The monomer–dimer gas on a two-dimensional net with coordination 3, 5 and 6

The infinite net has sites A, B and C in each cell (r₁,r₂). The bonds are A–A(0,1), A–B, A–C, A–C(−1,0), B–C, B–C(−1,0), C–C(0,1) and their translates, where a bare letter means cell 0. Dimers cover bonds, no two sharing a site, with activity z = 2. Bound the pressure p = lim (ln Z)/N per site.

Bounds are rounded outwards (lower ones down, upper ones up). Gaps and percentages come from the printed numbers.

By Heilmann–Lieb the matching polynomial's roots are real, with squares x ≤ 4(6 − 1) = 20. So p is the mean of g(x) = ½ ln(1 + 2x), whose derivatives alternate in sign. By Godsil, ⟨xᵏ⟩ counts closed walks of length 2k on the tree of self-avoiding paths.

From A, the paths of 1, 2, … steps number 5, 20, 74, 260, 908, and the closed walks of 2, 4, … steps 5, 5² + 2×4 + 2 + 2×5 = 45, 5³ + 2×5×20 + 2×4² + 2² + 2×5² + 74 = 485, then 5713 and 70897.
From B, the paths of 1, 2, … steps number 3, 14, 54, 200, 700, and the closed walks of 2, 4, … steps 3, 3² + 4 + 2×5 = 23, 3³ + 2×3×14 + 4² + 2×5² + 54 = 231, then 2619 and 31747.
From C, the paths of 1, 2, … steps number 6, 22, 78, 278, 978, and the closed walks of 2, 4, … steps 6, 6² + 2×4 + 2×2 + 2×5 = 58, 6³ + 2×6×22 + 2×4² + 2×2² + 2×5² + 78 = 648, then 7786 and 97760.
With two rings of 3 bonds per cell, the mean first departs from that on the tree of all non-reversing paths at k = 3: 1376/3 − 6×2/3 = 1364/3.

For k = 0, 1, …, the moments mₖ = ⟨xᵏ⟩ begin 1, 14/3, 42, 1364/3, 16118/3, 200404/3, 858496, 33873280/3. The means of (20 − x)xᵏ begin 46/3, 154/3, 1156/3, 11162/3, 40652, 1432592/3.

A Gauss, Radau or Lobatto rule replaces the spectrum by a few weighted nodes with the same moments up to order K, fixing none, one or both ends of x's range as nodes. The others are the roots of a polynomial that is orthogonal under the weight which vanishes at those ends. The rule integrates a Hermite interpolant of g, whose remainder has one sign, so rules with a node at 0 give lower bounds and the others upper bounds.
K = 1: Lobatto gives (23/30) g(0) + (7/30) g(20), so p ≥ 0.433.
   Gauss gives g(14/3), so p ≤ 1.168.
K = 2: Radau gives (13/27) g(0) + (14/27) g(9), so p ≥ 0.763.
   Radau gives 0.9208 g(77/23) + (91/1149) g(20) ≈ 0.940 + 0.147, so p ≤ 1.087.
K = 3: Lobatto gives (491/1156) g(0) + 0.54737 g(578/77) + (161/5772) g(20) ≈ 0 + 0.7590 + 0.0518, so p ≥ 0.810.
   Gauss, from the roots of 91x² − 1164x + 1610, gives 0.6794 g(1.578) + 0.3206 g(11.21) ≈ 0.484 + 0.506, so p ≤ 0.990.
K = 4: Radau, from the roots of 805x² − 13447x + 42593, gives 0.3205 g(0) + 0.4626 g(4.248) + 0.21688 g(12.457) ≈ 0 + 0.5206 + 0.3529, so p ≥ 0.873.
   Radau, from the roots of 7365x² − 83857x + 95653, gives 0.6277 g(1.286) + 0.3623 g(10.10) + 0.01000 g(20) ≈ 0.400 + 0.553 + 0.019, so p ≤ 0.972.
K = 5: Lobatto, from the roots of 95653x² − 1469488x + 4097723, gives 0.2960 g(0) + 0.4478 g(3.661) + 0.2528 g(11.70) + 0.003448 g(20) ≈ 0 + 0.474 + 0.404 + 0.006, so p ≥ 0.884.
   Gauss, from the roots of 40951x³ − 835726x² + 4106735x − 2683326, gives 0.5028 g(0.7693) + 0.3384 g(6.466) + 0.1588 g(13.17) ≈ 0.234 + 0.446 + 0.263, so p ≤ 0.943.

Gaps are relative to the last row's midpoint, p ≈ 0.918, and some odd K are skipped.
K | p ≥ | p ≤ | gap/p
6 | 0.902 | 0.938 | 3.9%
7 | 0.906 | 0.928 | 2.4%
8 | 0.912 | 0.926 | 1.5%
10 | 0.9158 | 0.9211 | 0.58%
12 | 0.9172 | 0.9195 | 0.25%
These rules and 12 exact moments took 0.9 s. The Mayer series begins 14/3 − 42 + 5456/9 − 32236/3 ≈ −10176, with growing terms. At K = 8, knowing only x ≤ 40 gives p ≤ 0.927, and having no ceiling p ≤ 0.928, which multiply the gap by 1.1 and 1.1.

The covered share of the sites is ρ = ⟨zx/(1 + zx)⟩. Its derivatives in x alternate too, and the rules without the top node are Padé approximants. These are the first few.
ρ ≤ 14z/(3 + 14z) ≤ 0.9033
ρ ≥ 14z/(3 + 27z) ≥ 0.4912
ρ ≤ (1274z + 4830z²)/(273 + 3492z + 4830z²) ≤ 0.8229
ρ ≥ (11270z + 86828z²)/(2415 + 40341z + 127779z²) ≥ 0.6224
ρ ≤ (573314z + 6540338z² + 8049978z³)/(122853 + 2507178z + 12320205z² + 8049978z³) ≤ 0.7719
K = 12 gives 0.712 ≤ ρ ≤ 0.723. The Bethe approximation, which ignores rings, gives p ≈ 0.9240, and that lies 0.49% of p above the upper bound.